The spin of four strongly repelling electrons on an eight-dot piece of the triangular lattice

The dots, with one orbital each, lie on a triangular grid:

 1   2       3   4
   5   6   7   8

The 11 nearest-neighbour bonds are 1–2, 3–4, 5–6–7–8, 1–5, 2–5, 2–6, 3–7, 3–8 and 4–8. The Hamiltonian is H = −t Σ hᵢⱼ + U Σ nᵢ↑nᵢ↓, where hᵢⱼ = Σσ (c†ᵢσ cⱼσ + h.c.) hops along a bond. Here t = 1, so energies are in units of t.

This finite Hubbard model holds four electrons, and E(S) is its lowest energy with total spin S. Which spin does the ground state have at large U, and from which U on can that be proved?

Each U that suffices for the proof is rounded up, as are bounds marked ≤. Ratios come from the printed numbers.

The one-electron levels are −2.8136, −2.4142, −0.5293, 0.4142, 1 (twice), 1.3429 and 2. The fully polarized state fills the lowest four, for an energy of −5.3429 at any U. Let T be the hopping, P project on states with no doubly occupied dot, and Q = 1 − P. At U = ∞ only PTP is left.

S | multiplets in P | in Q | lowest of T | lowest of PTP
0 | 140 | 196 | −10.4556 | −6.9427
1 | 210 | 168 | −8.5707 | −6.2066
2 | 70 | 0 | −5.3429 | −5.3429

The singlet wins at U = ∞, and since that state feels no repulsion, its energy E* ≈ −6.9427 is an upper bound at every U. For another spin, let γ be the height of PTP above E*, and κ the depth of T below E*, so that Q(H − E*)Q ≥ U − κ. With B = QTP, the Schur complement shows that this spin lies above E* once U > κ + ‖B(PTP − E*)⁻¹B†‖, and more crudely once U > κ + ‖B‖²/γ. For S = 1 the crude value is about 1.6280 + 12.57/0.7361. Keeping all of QHQ gives the exact U at which the spin passes E*. Each value is rounded up and verified (0.1 s in all), and covers every larger U. S = 2 has no states in Q, and stays above E*.

S | κ | γ | ‖B‖² | U that suffices: crude | with the resolvent | with all of QHQ
1 | 1.6280 | 0.7361 | 12.57 | 18.8 | 15.8 | 10.8

So the ground state is a singlet for every U ≥ 10.8. The crude test asks for 1.74 times that, and the resolvent for 1.46 times. The singlet's own energy is lower at finite U, and an upper bound found at one U holds for all smaller U. Using it in place of E* extends the proof a step at a time.

from U | E(0) ≤ | first other spin to reach it | proved down to U
10.8 | −8.1214 | 1 | 1.37
1.37 | −9.8368 | none | 0

Together these prove S = 0 for all U ≥ 0. Uncertified values of E(S) − E*, for the spins that depend on U, are:

U | S = 0 | S = 1
0.5 | −3.266 | −1.448
1 | −3.044 | −1.287
2 | −2.665 | −1.013
5 | −1.895 | −0.472
10 | −1.245 | −0.038
20 | −0.725 | 0.294
50 | −0.317 | 0.545

Other electron numbers N < 8 go the same way. Near ties at U = ∞ are left undecided.

N | E* | other S | κ | γ | ‖B‖² | U with the resolvent | with all of QHQ
2 | −5.2452 (S = 0) | 1 | −0.0174 | 0.0174 | 0.00 | 0 | 0
3 | −6.3369 (S = 1/2) | 3/2 | −0.5798 | 0.5798 | 0.00 | 0 | 0
5 | −6.1546 (S = 1/2) | 3/2 | 2.0019 | 0.9617 | 12.53 | 13.7 | 9.19
5 | the same | 5/2 | −1.8117 | 1.8117 | 0.00 | 0 | 0
6 | −4.753 (S = 0 or 1, within 0.01) | – | – | – | – | – | –
7 | −2.576 (S = 1/2 or 3/2, within 0.01) | – | – | – | – | – | –